Glauber dynamics of the Ising ferromagnet in a field on the rectangular lattice

Every site of the rectangular lattice (each site has 2 horizontal bonds and 2 vertical bonds) has a spin + or −. A configuration's weight has a factor 3/2 per horizontal bond with equal spins, 5/4 per vertical bond with equal spins and 2 per +. At rate 1 each site is redrawn given the rest. Bound the generator's least nonzero decay rate Δ, for all large periodic systems whose sides are multiples of 6 cells.

All bounds and ranges are rounded outwards (lower limits down, upper ones up). The percentage width comes from the printed bounds.

Dobrushin's bound. A one-site difference between two coupled copies heals at rate 1. It spreads to a neighbour no faster than its influence, the total variation by which it changes that neighbour's law. So Δ ≥ 1 − Σ influence. Throughout, outside neighbours are treated as independent, even if shared or adjacent, which only adds cases. A site's law, as one neighbour (the partner) changes, with one row for each value of its odds:
other neighbours | odds +:− without the partner | P(+) if the partner is +, − | influence (decimals rounded up)
horizontal bond:
horizontal +, vertical ++ | 75:16 | 225/257, 25/33 | 1000/8481
horizontal +, vertical +− | 3:1 | 9/11, 2/3 | 5/33
horizontal +, vertical −− | 48:25 | 72/97, 32/57 | 1000/5529
horizontal −, vertical ++ | 25:12 | 25/33, 25/43 | 250/1419
horizontal −, vertical +− | 4:3 | 2/3, 8/17 | 10/51
horizontal −, vertical −− | 64:75 | 32/57, 128/353 | 0.1988
vertical bond:
horizontal ++, vertical + | 45:8 | 225/257, 9/11 | 162/2827
horizontal ++, vertical − | 18:5 | 9/11, 72/97 | 81/1067
horizontal +−, vertical + | 5:2 | 25/33, 2/3 | 1/11
horizontal +−, vertical − | 8:5 | 2/3, 32/57 | 2/19
horizontal −−, vertical + | 10:9 | 25/43, 8/17 | 81/731
horizontal −−, vertical − | 32:45 | 8/17, 128/353 | 648/6001
With the largest influences rounded up, 1 − (2·0.1988 + 2·81/731) gives Δ ≥ 0.380.

Pairs. Minus the generator is a sum H of projectors hₓ = 1 − (conditional average over site x), which commute unless adjacent, so H² ≥ H + Σ{h,h′} over bonds. Also {h,h′} ≥ −c(h + h′), with c the two sites' maximal correlation given the rest. The largest distinct values:
bond | their odds without each other | joint weights | c²
horizontal | 64:75, 64:75 | [[4096,3200], [3200,5625]] | 0.0395
vertical | 10:9, 10:9 | [[100,72], [72,81]] | 2916²/(172·153·172·153) = 6561/534361
So the largest c on each bond equals the largest influence, and this gains nothing on Dobrushin.

The coefficient of h may depend on the other sites, which h leaves alone. An exact check shows {h,h′} + ah + a′h′ ≥ 0 with these a, listed by the site's odds without its partner, for partner +, −:
vertical bond: 45:8 → 0.08, 0.02; 18:5 → 0.1, 0.03; 32:45 → 0.19, 0.07; 5:2 → 0.12, 0.04; 8:5 → 0.14, 0.06; 10:9 → 0.17, 0.06
horizontal bond: 75:16 → 0.19, 0.04; 3:1 → 0.2, 0.08; 48:25 → 0.23, 0.12; 25:12 → 0.24, 0.1; 4:3 → 0.26, 0.14; 64:75 → 0.28, 0.2
Over its bonds, a site's a add up, for example, to 0.02 + 0.1 + 2·0.2 = 0.52 amid horizontal ++, vertical +−; 2·0.12 + 0.04 + 0.24 = 0.52 amid horizontal +−, vertical ++; 0.04 + 0.14 + 0.08 + 0.26 = 0.52 amid horizontal +−, vertical +−; 2·0.03 + 2·0.23 = 0.52 amid horizontal ++, vertical −−; 2·0.06 + 0.12 + 0.28 = 0.52 amid horizontal +−, vertical −−; 2·0.17 + 2·0.1 = 0.54 amid horizontal −−, vertical ++; 0.19 + 0.06 + 2·0.14 = 0.53 amid horizontal −−, vertical +−. The largest possible sum is 0.54, so Δ ≥ 0.46.

Clusters. A semidefinite program shares the products in H² among the bonds and the connected sets of k sites, so that each set's Σb{h,h′} + Σah is ≥ 0 for every boundary. Then Δ ≥ 1 − Σa, summed over the sets that contain a site.
k | shapes | boundary cases | Δ ≥ (each a constant) | Δ ≥ (each a depends on the neighbours) | unknowns in the latter | seconds
2 | 2 | 42 | 0.380 | 0.494 | 24 | 0.02
3 | 3 | 312 | 0.393 | 0.519 | 113 | 0.3
4 | 9 | 2428 | 0.410 | 0.540 | 359 | 21
Without the positive products of non-neighbours, k = 4 gives 0.504.

Upper bound. Δ ≤ ⟨H²⟩/⟨H⟩ for any test function. Take Σεₓuₓ, with u = 1, −1 on +, − and ε of one sign. With dₓ = hₓuₓ, the ratio is 1 + 2Σ_bonds Re(ε*ε′)⟨dd′⟩/Σ_sites |ε|²⟨d²⟩. Each average lies between its extremes over all boundary conditions of a surrounding patch:
patch | ⟨d²⟩ | ⟨dd′⟩ horizontal | ⟨dd′⟩ vertical | Δ ≤
8 sites (0.02 s) | 0.581 to 0.771 | −0.133 to −0.079 | −0.0726 to −0.0405 | 0.691
10 sites (0.02 s) | 0.593 to 0.722 | −0.123 to −0.081 | −0.0674 to −0.0414 | 0.661
14 sites (0.04 s) | 0.604 to 0.681 | −0.11 to −0.083 | −0.0582 to −0.0433 | 0.630
20 sites (0.6 s) | 0.61 to 0.648 | −0.0983 to −0.0865 | −0.0519 to −0.0448 | 0.595
Per cell, the last is 1 + (−2·0.0865 − 2·0.0448)/(0.648). So 0.540 ≤ Δ ≤ 0.595, a width of 9.2% of the upper bound.